Closed-form bounds for a C₂₀H₁₄ non-Kekulé diradical with four hexagons in the Hubbard model

The molecule is C₂₀H₁₄, with the SMILES [CH2]c1cc2ccccc2c2c1c([CH2])cc1ccccc12. Its 20 carbons, numbered in that order, have one π orbital each, and the 23 bonds are 1–2–…–13, 14–15–…–20, 2–11, 4–9, 10–20, 12–14 and 15–20. The Hamiltonian is H = −t Σ hᵢⱼ + U Σ nᵢ↑nᵢ↓, where hᵢⱼ = Σσ (c†ᵢσ cⱼσ + h.c.) hops along a bond. Here t = 1 and U = 2, so energies are in units of t.

We bracket E₀, the lowest energy of this finite lattice model with 20 π electrons, from the bond graph and its spectrum. Working figures are rounded, while bounds come from interval arithmetic.

Bounds are rounded outwards (lower ones down, upper ones up), and working figures to the nearest. Gaps and percentages come from the printed bounds, and a percentage after “at least” is rounded down.

The graph is bipartite, with the 11 atoms 1, 3, 5, 7, 9, 11, 13, 14, 16, 18 and 20 on one sublattice and nine on the other, so by Lieb's theorem the ground state has spin 1. Its adjacency matrix A has two zero eigenvalues, and the others are ±x, where y = x² solves y⁹ − 23y⁸ + 219y⁷ − 1131y⁶ + 3484y⁵ − 6622y⁴ + 7737y³ − 5325y² + 1935y − 275 = 0. So x = 2.55042, 2.14896, 1.90211, 1.54336, 1.46129, 1.17557, 1 (twice) and 0.59998. Dropping the repulsion gives E₀ ≥ −2Σx ≥ −26.764.

At half filling the repulsion equals Σ(nᵢ − 1)². Give each atom all of its repulsion and half of each hop. Its d neighbours act as one orbital with hopping √d/2, so that star's lowest energy is 0.5 − √(0.25 + d). With two of degree 1, 10 of degree 2 and eight of degree 3, E₀ ≥ −2×0.6181 − 10×1.0000 − 8×1.3028 = −21.6586.

Langer and Mattis's bound splits H − 10 by spin, into two copies of Tσ + 0.5Σsᵢ(nᵢσ − ½), where Tσ is one spin's hopping and sᵢ = 2nᵢ,−σ − 1 = ±1 is conserved. With s the diagonal matrix of those signs, each is at least −½tr√(A² + 0.25 − 0.5(As + sA)). Changing sign on one sublattice reverses only the last term, so by concavity it can be dropped:
E₀ ≥ 10 − tr√(A² + 0.25) ≈ 10 − 2(2.5990 + 2.2064 + 1.9667 + 1.6223 + 1.5445 + 1.2775 + 2×1.1180 + 0.7810) − 2×0.5 = −19.4668, and the certified bound is E₀ ≥ −19.467.

Counting closed walks avoids the eigenvalues. From tr A² = 46, Jensen's inequality gives E₀ ≥ 10 − 20√(23/10 + 0.25) ≥ −21.938. The graph has 23 bonds, 34 two-bond paths, 50 three-bond paths, eight three-armed stars and four 6-cycles, so tr A⁴ = 2×23 + 4×34 = 182 and tr A⁶ = 2×23 + 12×34 + 6×50 + 12×8 + 12×4 = 898. The Gauss rule with these moments of y = x² has nodes at the roots of 127y² − 799y + 682, 1.01843 and 5.27291, with weights 13.97543 and 6.02457. It can only overestimate √(y + 0.25), whose fourth derivative is negative, so E₀ ≥ −19.899, which recovers 83% of the 2.471 that Jensen lost.

For upper bounds, let the two spins fill the negative levels of −A with opposite staggered potentials ±Δ. At Δ = 0.3, with ω = √(x² + Δ²), each eigenvalue ±x contributes −x²/ω to the hopping energy and Δ/ω to the total staggered moment.

x | eigenvalues | ω | x²/ω | Δ/ω
2.55042 | 2 | 2.5680 | 2.5330 | 0.1168
2.14896 | 2 | 2.1698 | 2.1283 | 0.1383
1.90211 | 2 | 1.9256 | 1.8789 | 0.1558
1.54336 | 2 | 1.5722 | 1.5150 | 0.1908
1.46129 | 2 | 1.4918 | 1.4314 | 0.2011
1.17557 | 2 | 1.2132 | 1.1391 | 0.2473
1.00000 | 4 | 1.0440 | 0.9579 | 0.2874
0.59998 | 2 | 0.6708 | 0.5366 | 0.4472
0.00000 | 2 | 0.3000 | 0.0000 | 1.0000

The hopping energy is −26.1562, and the moment per atom is m = 0.30721. Each atom's double occupancy is (1 − mᵢ²)/4, and uneven moments only lower the total, so this spin-density wave's repulsion is at most 10(1 − m²) ≈ 9.0562, and E₀ ≤ −17.099. A self-consistent unrestricted determinant reaches −17.298, with |n↑ − n↓| = 0.72 (1, 13), 0.42 (3, 14), 0.22 (2, 11, 12), 0.20 (5, 16), 0.19 (10), 0.17 (7, 8, 18, 19), 0.15 (6, 9, 17, 20) and 0.14 (4, 15) on the atoms in brackets.

A product of singlets puts the six-electron ground state on the hexagons {2, 3, 4, 9, 10, 11} and {15, 16, 17, 18, 19, 20} (at most −5.4094 each) and the two-electron one on 5–6, 7–8 and 12–14 (1 − √5 = −1.2361 each), and leaves one electron on each of atoms 1 and 13. The other eight bonds average to zero, so E₀ ≤ −14.527.

With the unrestricted determinant, −19.467 ≤ E₀ ≤ −17.298, a gap of 13% of that state's binding energy from separate atoms. A matrix-product state of bond dimension 200 reaches −18.402, so at least 50% of that gap is on the upper side. Redoing the closed-form constructions at other U gives:

U | E₀ ≥ | ≤ spin-density wave | ≤ product of singlets | gap to the best of these
0.5 | −24.626 | −24.291 | −19.847 | 1.4%
1 | −22.708 | −21.839 | −17.886 | 4.0%
4 | −14.813 | −10.500 | −9.822 | 41%
8 | −9.641 | −5.608 | −5.512 | 72%
16 | −5.440 | −2.856 | −2.859 | 90%